Is HBaCl linear or bent?

Let ρ be the departure of the H–Ba–Cl angle of HBaCl from 180°, in radians, and model the bend as motion in a whole plane with radius ρ. In cm⁻¹,

H = −3.12∇² + V, V = −3073ρ² + 1562ρ⁴.

V was fitted to CCSD(T)/def2-TZVPP energies along a relaxed scan, cut at ρ = 1.1 to suit the fit (rms error 20 cm⁻¹), and K = 3.12 comes from the mass-weighted length of that path's inner part; the rounded numbers define H. Its levels E(n, ℓ) have n radial nodes and angular momentum ℓ. Bound γ = 1 − 4[E(0,1) − E(0,0)]/[E(1,0) − E(0,0)], which is −1 for a harmonic linear molecule and +1 for a rigidly bent one. All claims are about this model, not about experiment.

Bounds, including derived ones, are rounded outwards (lower ones down, upper ones up). Slacks come from the printed numbers.

V is lowest, −1511.4, at an angle of 123.2°. Put t = ρ². The uncertainty relation in sector ℓ is ⟨−∇²⟩⟨t⟩ ≥ (ℓ + 1)², so a line under V(t) gives a bound. V exceeds its tangent at t = b by 1562(t − b)². For ℓ = 0, b = 0.9847 gives −1514.57 + 2√(3.12·3.2028), so E(0,0) ≥ −1509. For ℓ = 1, b = 0.988 gives −1524.74 + 4√(3.12·13.512), so E(0,1) ≥ −1499. For ℓ = 2, b = 0.993 gives −1540.21 + 6√(3.12·29.132), so E(0,2) ≥ −1484.

From above, the radial function ρ^p exp(−kt) has ⟨tʲ⟩ = (p + 1)…(p + j)/(2k)ʲ and kinetic energy 2Kk(1 + ℓ²/p), or 2Kk at ℓ = 0. For ℓ = 0, p = 20 and k = 10.9 give kinetic energy 68.02 and ⟨V⟩ = −2960.23 + 1518.48, so E(0,0) ≤ −1373.7. For ℓ = 1, p = 20 and k = 10.9 give kinetic energy 71.42 and ⟨V⟩ = −2960.23 + 1518.48, so E(0,1) ≤ −1370.3. For ℓ = 2, p = 20 and k = 10.9 give kinetic energy 81.62 and ⟨V⟩ = −2960.23 + 1518.48, so E(0,2) ≤ −1360.1.

Barta's bound, the least local energy Hψ/ψ of a nodeless radial function, can follow the shape of V. The function exp(−22.278t)(1 + 0.963t)^44 has local energy

(−250.773 − 7576.55t + 6661.27t² − 5585.46t³ + 1448.55t⁴)/(1 + 0.963t)²,

which dips to −1376.96 at t = 0.75 and −1377.02 at t = 1.2. The table gives its minimum, checked by Sturm's theorem, and each bound's slack, which is its distance to the opposite bound in the last row of the final table, relative to the zero-point energy 136.0.

ℓ | Barta's function | bound | slack | slack of the tangent | slack from above
0 | exp(−22.278t)(1 + 0.963t)^44 | −1377.1 | 1.2% | 98% | 1.3%
1 | ρ exp(−23.034t)(1 + 0.869t)^47 | −1373.6 | 1.2% | 93% | 1.3%
2 | ρ² exp(−23.613t)(1 + 0.784t)^50 | −1363.1 | 0.97% | 90% | 1.2%

E(1,0) has a node, so Barta's bound does not reach it. Write V = −3061.52 + 1300.6ρ² + 1562(ρ² − 1.4)², and replace the square of R = ρ² − 1.4 by RPR ≤ R², where P projects on N states of the oscillator in front, as Bazley and Fox do. That lowers every level and leaves a finite matrix. With Ritz values from above, in N + 1 states:

N | E(0,0) | E(0,1) | E(0,2) | E(1,0) | γ | time
3 | [−2175, −915] | [−2050, −1018] | [−1926, −1093] | [−1915, −363] | no bound | 10 ms
6 | [−1468, −1347] | [−1397, −1361] | [−1370, −1358] | [−1233, −970] | [−2.8, 1.0] | 10 ms
9 | [−1376.8, −1375.1] | [−1372.25, −1371.93] | [−1361.93, −1361.76] | [−1126, −1105] | [0.921, 0.959] | 20 ms
12 | [−1375.4297, −1375.4238] | [−1372.0136, −1372.0055] | [−1361.7886, −1361.7823] | [−1108.93, −1108.72] | [0.94860, 0.94886] | 20 ms
15 | [−1375.4251, −1375.4247] | [−1372.0070, −1372.0068] | [−1361.7835, −1361.7833] | [−1108.7635, −1108.7592] | [0.948724, 0.948735] | 30 ms
18 | [−1375.4249, −1375.4248] | [−1372.0069, −1372.0068] | [−1361.7834, −1361.7833] | [−1108.7602, −1108.7600] | [0.948728, 0.948732] | 30 ms

So in this model HBaCl is close to the bent limit. Its ground level lies below the barrier to linearity, by about 1380 cm⁻¹. E(1,0) − E(0,2), which is zero for an oscillator, lies in [253.02, 253.03].

Gaps and ratios use the printed bounds unless stated. Intermediate decimals and uncertified values are each rounded from full precision. The verdict uses the row N = 18.